Bounds from closed walks for the mass-imbalanced Hubbard model on a chain with hexagons and six sites per cell at n = 1

Spin-½ electrons move on an infinite one-dimensional lattice with sites A, B, C, D, E and F in each cell. Each cell's bonds, with the far end's cell offset in brackets, are of three types:
  α: A–D, B–C, A–B(1), C–D(1), with t↑ = 1, t↓ = 0.5
  β: B–F, D–E, with t↑ = 1, t↓ = 0.5
  γ: A–C, with t↑ = 2, t↓ = 1
Coordination numbers are 3 for A, B, C and D, and 1 for E and F.

  H = Σ_bonds [−t↑ T↑_ij − t↓ T↓_ij] + Σ_sites U d_i,

with T↑_ij = c†_i↑ c_j↑ + h.c., T↓_ij = c†_i↓ c_j↓ + h.c., n_i = n_i↑ + n_i↓ and d_i = n_i↑ n_i↓. Here U = 8. There is n = 1 electron per site, with any magnetization, and e is the ground-state energy per site. What do closed walks prove about e and ⟨d⟩?

Bounds are rounded outwards (lower ones down, upper ones up). Gaps come from the printed bounds, as does the percentage after “at least”, which is rounded down.

The Langer–Mattis bound. The lattice is bipartite, so averaging over particle–hole conjugation makes every ⟨n_iσ⟩ = ½. Then b_iσ = (2n_i,−σ − 1)c_iσ has {b, b†} = 1 and ⟨{c, b†}⟩ = 0, so c and b obey Pauli's principle as two orbitals would. Since d = (c†b + b†c)/4 + n_σ/2, H is quadratic in them apart from U/4 per site, and a level ε of the spin-up hopping matrix gives the block [[ε, 4/3], [4/3, 0]] for spin up and 0.5 times that for spin down, with U shared in the ratio of the hoppings. Filling the negative levels gives
  e ≥ 2 − avg √(0.5625ε² + 4),
where avg is the mean over that matrix's spectrum. The Fermi sea of the mean hopping in a staggered magnetic field ±Δ has ⟨d_i⟩ = ¼ − m_i², m_i being its staggered shift of ⟨n_i↑⟩. With |U|m² ≥ 2Δm − Δ²/|U|,
  e ≤ 2 + Δ²/8 − avg √(0.5625ε² + Δ²).

At wave number k the levels solve ε⁶ − 10ε⁴ + (8 cos k)ε³ + (15 − 2 cos 2k)ε² − (8 cos k)ε − 4 = 0. Let w count the walks of j steps to each site, weighted by the product of their t. Then Σw², averaged over the start, is M_2j = avg ε^2j.
  From A (and likewise C), by j:
    1: 2 on C; 1 on D, B(1). Σw² = 6.
    2: 6 on A; 2 on B, D(1); 1 on C(−1), E, C(1), F(1). Σw² = 48.
    3: 16 on C; 8 on D, B(1); 4 on A(−1), A(1); 2 on F, E(1); 1 on B(−1), D(2). Σw² = 426.
    4: 48 on A; 22 on B, D(1); 17 on C(−1), C(1); 8 on E, F(1); 4 on D(−1), B(2); 1 on A(−2), F(−1), A(2), E(2). Σw² = 4014.
    5: 140 on C; 73 on D, B(1); 60 on A(−1), A(1); 22 on F, E(1); 19 on B(−1), D(2); 6 on C(−2), C(2); 4 on E(−1), F(2); 1 on D(−2), B(3). Σw² = 39254.
  From B (and likewise D), by j:
    1: 1 on A(−1), C, F. Σw² = 3.
    2: 3 on B; 2 on C(−1), A; 1 on D(−1), D(1). Σw² = 19.
    3: 8 on A(−1), C; 4 on D; 3 on F; 2 on B(−1), B(1); 1 on C(−2), E(−1), A(1), E(1). Σw² = 165.
    4: 22 on C(−1), A; 19 on B; 10 on D(−1), D(1); 4 on A(−2), E, C(1); 2 on F(−1), F(1); 1 on B(−2), B(2). Σw² = 1587.
    5: 73 on A(−1), C; 48 on D; 28 on B(−1), B(1); 19 on C(−2), F, A(1); 10 on E(−1), E(1); 4 on D(−2), D(2); 1 on A(−3), F(−2), C(2), F(2). Σw² = 15849.
  From E (and likewise F), by j:
    1: 1 on D. Σw² = 1.
    2: 1 on C(−1), A, E. Σw² = 3.
    3: 3 on D; 2 on A(−1), C; 1 on B(−1), B(1). Σw² = 19.
    4: 8 on C(−1), A; 4 on B; 3 on E; 2 on D(−1), D(1); 1 on A(−2), F(−1), C(1), F(1). Σw² = 165.
    5: 22 on A(−1), C; 19 on D; 10 on B(−1), B(1); 4 on C(−2), F, A(1); 2 on E(−1), E(1); 1 on D(−2), D(2). Σw² = 1587.
    6: 73 on C(−1), A; 48 on B; 28 on D(−1), D(1); 19 on A(−2), E, C(1); 10 on F(−1), F(1); 4 on B(−2), B(2); 1 on C(−3), E(−2), A(2), E(2). Σw² = 15849.
Carried on to j = 6, this gives M_2 = (2 × 6 + 2 × 3 + 2 × 1)/6 = 10/3, M_4 = (2 × 48 + 2 × 19 + 2 × 3)/6 = 70/3, M_6 = (2 × 426 + 2 × 165 + 2 × 19)/6 = 610/3, M_8 = (2 × 4014 + 2 × 1587 + 2 × 165)/6 = 1922, M_10 = 56690/3 and M_12 = 570346/3.

In x = ε², the square root has negative even derivatives and positive odd ones. So Gauss's quadrature overestimates its mean, and Radau's, with an extra node at x = 0, underestimates it.
  One Gauss node, at M_2: e ≥ 2 − √(0.5625 × 10/3 + 4) ≥ −0.4239.
  One Radau node, at M_4/M_2 = 7 with weight M_2²/M_4 = 10/21, and Δ = 3.8: 2 + 1.805 − (11/21) × 3.8 − (10/21)√(0.5625 × 7 + 14.44) gives e ≤ −0.2268.
More nodes are zeros of the orthogonal polynomials P_(j+1) = εP_j − a_j P_(j−1), with a_j = 10/3, 11/3, 36/11, 362/165, 8558/2715, ≈2.5339. Numbers marked ≈ are rounded from exact fractions, which the later steps use. An equation with ≈ has rounded coefficients, and the nodes solve the exact one. Each sum is of weight × square root, and its bound is certified from unrounded values.
  Gauss, to M_6: 11x² − 113x + 120 = 0 at 1.20277 and 9.06995; 0.72918 × 2.16254 + 0.27082 × 3.01693 ≈ 2.39393, so e ≥ −0.3940.
  Radau, to M_8, Δ = 3.8: 15x² − 187x + 394 = 0 at 2.68541 and 9.78126; 0.30626 × 3.80000 + 0.48653 × 3.99381 + 0.20721 × 4.46564 ≈ 4.03222, so e ≤ −0.2272.
  Gauss, to M_10: 905x³ − 14135x² + 53076x − 31120 = 0 at 0.71693, 4.70277 and 10.19909; 0.57216 × 2.09840 + 0.26207 × 2.57785 + 0.16577 × 3.12041 ≈ 2.39347, so e ≥ −0.3935.
  Radau, to M_12, Δ = 3.8: x³ − 18.153x² + 90.236x − 100.94 ≈ 0 at 1.57360, 6.15206 and 10.42697; 0.20193 × 3.80000 + 0.47524 × 3.91473 + 0.18260 × 4.23090 + 0.14023 × 4.50613 ≈ 4.03223, so e ≤ −0.2272.
Walks of 16, 24 or 32 steps give −0.3935 ≤ e ≤ −0.2272, in <0.1 s. By Radau's rule the lower formula is at most −0.3934.

Anderson's bound instead spreads one cell of H − μN over equivalent terms of an operator h on the sites A0 B0 C0 A1 D1 E1, numbered from 1, and takes its lowest level over all particle numbers. Sites are named by position, so B1 is site B of cell 1. The best weights, at μ = 4, round to
  h = −0.4 T↓_23 − 1.09 T↓_35 − 0.51 T↓_45 − T↓_56 − T↓_13 − 0.89 T↑_23 − 2.16 T↑_35 − 0.95 T↑_45 − 2 T↑_56 − 2 T↑_13 + 1.85 d_1 + 14.23 d_3 − 0.08 d_4 + 0.17 d_2 + 15.83 d_5 + 16 d_6 − 0.92 n_1 − 7.12 n_3 + 0.04 n_4 − 0.08 n_2 − 7.92 n_5 − 8 n_6.
With 0, 1, 2, … electrons the lowest levels are about 0.00, −10.85, −18.75, −24.65, −25.96, −26.046, −26.046, −26.046, −25.95, −24.63, −18.74, −10.84, 0.00. The proved minimum gives e ≥ [−26.0458 + 4 × 6]/6 ≥ −0.3410.
Below, U varies, and the best bounds' gap is relative to |upper bound|.
U | Langer–Mattis | cluster | upper bound | gap
2 | −0.8094 | −0.8254 | −0.6846 | 18%
4 | −0.6078 | −0.5831 | −0.4202 | 39%
8 | −0.3935 | −0.3410 | −0.2272 | 50%
16 | −0.2218 | −0.1770 | −0.1162 | 52%
32 | −0.1155 | −0.0886 | −0.0584 | 52%
The cluster is better at U = 4, 8, 16 and 32. At large U the two formulas tend to −3.75/|U| and −1.875/|U|.

At U = 8, a matrix-product state of bond dimension 100 improves the upper bound to −0.3150, so at least 52% of the gap between the two 32-step bounds lies on the upper side. Thus −0.3410 ≤ e ≤ −0.3150. The lower bound comes from the cluster, as worked above. Since e is concave in U with slope ⟨d⟩, the chord to U = 16 gives ⟨d⟩ ≥ (−0.1770 + 0.3150)/8 ≥ 0.017, and that to U = 4 gives ⟨d⟩ ≤ (−0.3150 + 0.5831)/4 ≤ 0.068. Uncertified, the lower formula's slope is 0.036, and the best trial state has 0.034.